The best order of 7 unequal ions on a ring

7 classical particles move on a circle of radius 1: 5 of kind A (charge q = 1) and 2 of kind B (charge q = 6). A pair at chord distance r adds qq′/r. Find the order in the ground state, and enclose its energy E₀.

Bounds, including the cost of other orders, are rounded outwards (lower ones down, upper ones up), and the closest rival's energy down and its slack up. Percentages come from the printed bounds.

Clusters first. Each pair is best off diametrically opposite, which gives AA 10 × 0.5, AB 10 × 3, BB 1 × 18. So E₀ ≥ 53. The sum of a triple's three such pair energies has the minimum (certified as below) AAA 1.732 (×10), AAB 7.158 (×20), ABB 26.110 (×5). Each pair lies in 5 triples, and dividing the total by 5 gives E₀ ≥ 58.20. The 35 clusters of 4, divided by 10, give 62.39. The 21 clusters of 5, divided by 10, give 66.09.

In a fixed cyclic order a pair's angle θ stays between 0 and 2π, and with r = 2 sin(θ/2) its energy has a second derivative of at least (1/8)qq′. Under shifts δ with Σqδ = 0, the pairs' Taylor terms ½ × (1/8)qq′(δ − δ′)² add up to (17/16)Σqδ², as Σq = 17. So trial angles with net torques G (per radian) bound their whole order by E ≥ E_trial − Σ (4/17)G²/q. Take AAABAAB at 0, 32, 65, 129, 195, 230, 295 degrees. For each later particle, a row gives the distance, the pair energy and the torque on that particle, each calculated from the angles.
A₁ | 0.551, 1.814, 3.163 | 1.075, 0.931, 0.73 | 1.805, 3.324, 0.793 | 1.983, 0.504, −0.033 | 1.813, 0.552, −0.129 | 1.075, 5.583, −4.382
A₂ | 0.568, 1.76, 2.972 | 1.498, 4.006, 1.772 | 1.978, 0.506, 0.038 | 1.975, 0.506, −0.04 | 1.498, 4.006, −1.772
A₃ | 1.06, 5.661, 4.53 | 1.813, 0.552, 0.129 | 1.983, 0.504, 0.033 | 1.813, 3.31, −0.772
B₄ | 1.089, 5.508, 4.241 | 1.543, 3.888, 1.602 | 1.985, 18.135, 1.113
A₅ | 0.601, 1.663, 2.637 | 1.532, 3.916, 1.643
A₆ | 1.075, 5.583, 4.382
particle | G | slack
A₁ | −0.142 | 0.0047
A₂ | 0.193 | 0.0088
A₃ | −0.218 | 0.011
B₄ | 0.139 | 0.00076
A₅ | 0.095 | 0.0021
A₆ | −0.279 | 0.018
B₇ | 0.212 | 0.0018
The rows' pair energies sum to 12.708 + 10.784 + 10.027 + 27.531 + 5.579 + 5.583. The minimum for AAABAAB is therefore in [72.164, 72.213].

trial for AAABAAB | lower | upper | gap/E₀
equal spacing | 49 | 76 | 37%
equilibrium rounded to 5° | 71.75 | 72.24 | 0.68%
equilibrium rounded to 1° | 72.164 | 72.213 | 0.068%
equilibrium rounded to 0.1° | 72.20860 | 72.20875 | 0.00021%
Measured from the final upper bound, the cluster bounds leave 27%, 19%, 14% and 8.5%.

The closest rival, AAAABAB, taken at 0, 32, 62, 94, 158, 227, 296, has the torques 0.062, −0.257, 0.257, −0.062, −0.052, 0, 0.052, so it can't go below its energy less its slack, 72.400 − 0.034 = 72.366. Certifying all 3 orders (up to rotation and reflection) at their equilibria, in interval arithmetic, took under 0.01 s.
rank | order | spacings, each to the nearest degree | E, at least
1 | AAABAAB | 32, 32, 65, 66, 34, 66, 65 | 72.20873
2 | AAAABAB | 32, 31, 32, 64, 69, 69, 64 | 72.398
3 | AAAAABB | 31, 30, 30, 31, 64, 110, 64 | 72.901
The first equilibrium's energy is at most 72.20874. So 72.20873 ≤ E₀ ≤ 72.20874, and the ground state is AAABAAB. Any inequivalent order costs at least 0.18 more, about 0.25% of E₀.